A Delsarte–Yudin test of an eigenspace embedding of the Hoffman–Singleton graph with all antipodes as a ground state of 1/r on S²⁰

N = 100 classical particles lie on the unit sphere in ℝ²¹, and r is the chord between two. The energy E sums 1/r over all 4950 pairs, and E₀ is its minimum. The candidate is the vertices of the Hoffman–Singleton graph, which is distance-regular with intersection array {7, 6; 1, 1}, projected on the eigenspace −3 of its adjacency matrix and normalized, together with their negatives.

Bounds are rounded outwards (lower ones down, upper ones up). Unlike other decimals, differences from a bound (also as percentages) use its printed value, and shares of the slack are rounded so that they add up.

A vertex has 7, 42 others at graph distances 1, 2. The eigenvalue equation for the inner products t_i at distance i reads 7t₁ = −3, 1 + 6t₂ = −3t₁, so they are −3/7, 1/21. Their squares sum to 50/21 over all vertices, which confirms the dimension 50/(50/21) = 21. The negatives repeat each count with the opposite sign.

With t = x·y = 1 − r²/2, a pair has f(t) = 1/(2 − 2t)^(1/2). The zonal polynomials of S²⁰ are P₁ = t, P₂ = (21t² − 1)/20, P₃ = (23t³ − 3t)/20, P₄ = (575t⁴ − 138t² + 3)/440, … Decimals are calculated from unrounded values, and then rounded.
t | partners n | f | P₂ | P₃ | P₄
−1 | 1 | 0.5 | 1 | −1 | 1
−3/7 | 7 | 0.591608 | 1/7 | −9/343 | −177/26411
−1/21 | 42 | 0.6908493 | −1/21 | 65/9261 | 1189/194481
1/21 | 42 | 0.7245688 | −1/21 | −65/9261 | 1189/194481
3/7 | 7 | 0.9354143 | 1/7 | 9/343 | −177/26411
So E/N = ½ Σ n f = 35.31836. The candidate's structure factors S_k = 1 + Σ n P_k are S₁ = 0, S₂ = 0, S₃ = 0, S₄ = 246500/101871, so it's a 3-design. Any configuration's S_k are sums of squares, and for h = Σ c_k P_k,
2E/N = 100c₀ − h(1) + Σ n (f − h) + Σ_(k≥1) c_k S_k.
A bound needs h ≤ f and c₁, c₂, … ≥ 0.

In an ideal 3-design, the 99 partners would have Σt = −1, Σt² = 79/21, Σt³ = −1. Gauss quadrature puts them at the roots of 819t² + 210t − 29, that is at −0.3559, 0.0995, with weights 23.82, 75.18. Let h touch f nearby. The divided differences of f at −1/3, −1/3, 1/7, 1/7 are
order 0: 0.6123724, 0.6123724, 0.7637626, 0.7637626
order 1: 0.2296397, 0.3179194, 0.4455282
order 2: 0.1853874, 0.2679785
order 3: 0.1734413
Newton's products expand as
t + 1/3 = 1/3 + P₁
(t + 1/3)² = 10/63 + (2/3) P₁ + (20/21) P₂
(t + 1/3)²(t − 1/7) = 4/441 + (212/1449) P₁ + (220/441) P₂ + (20/23) P₃
So h = 0.7199187 + 0.3786071 P₁ + 0.2630834 P₂ + 0.1508185 P₃. The slack f − h = (t + 1/3)²(t − 1/7)² f⁽⁴⁾(ξ)/24 is nonnegative, like every derivative of f. Hence E₀/N ≥ (100c₀ − h(1))/2 ≈ (100 × 0.7199187 − 1.512428)/2, and
35.2397 ≤ E₀/N ≤ 35.3184.

These bounds differ by 0.0787, which is 21% of the 0.381 saved over random positions. Of the slack, 29.5% comes from t = −1, 1.4% from t = −3/7, 11.5% from t = −1/21, 5.5% from t = 1/21 and 52.1% from t = 3/7. The candidate is not a ground state: numerical descent reaches a verified E/N ≤ 35.2448, which is below the candidate's E/N by 0.0736, or 94% of the gap. So 35.2397 ≤ E₀/N ≤ 35.2448.

Lower degrees give 34.82 (degree 1, contacts at −0.01) and 35.10 (degree 2, contacts at −1, 0.028).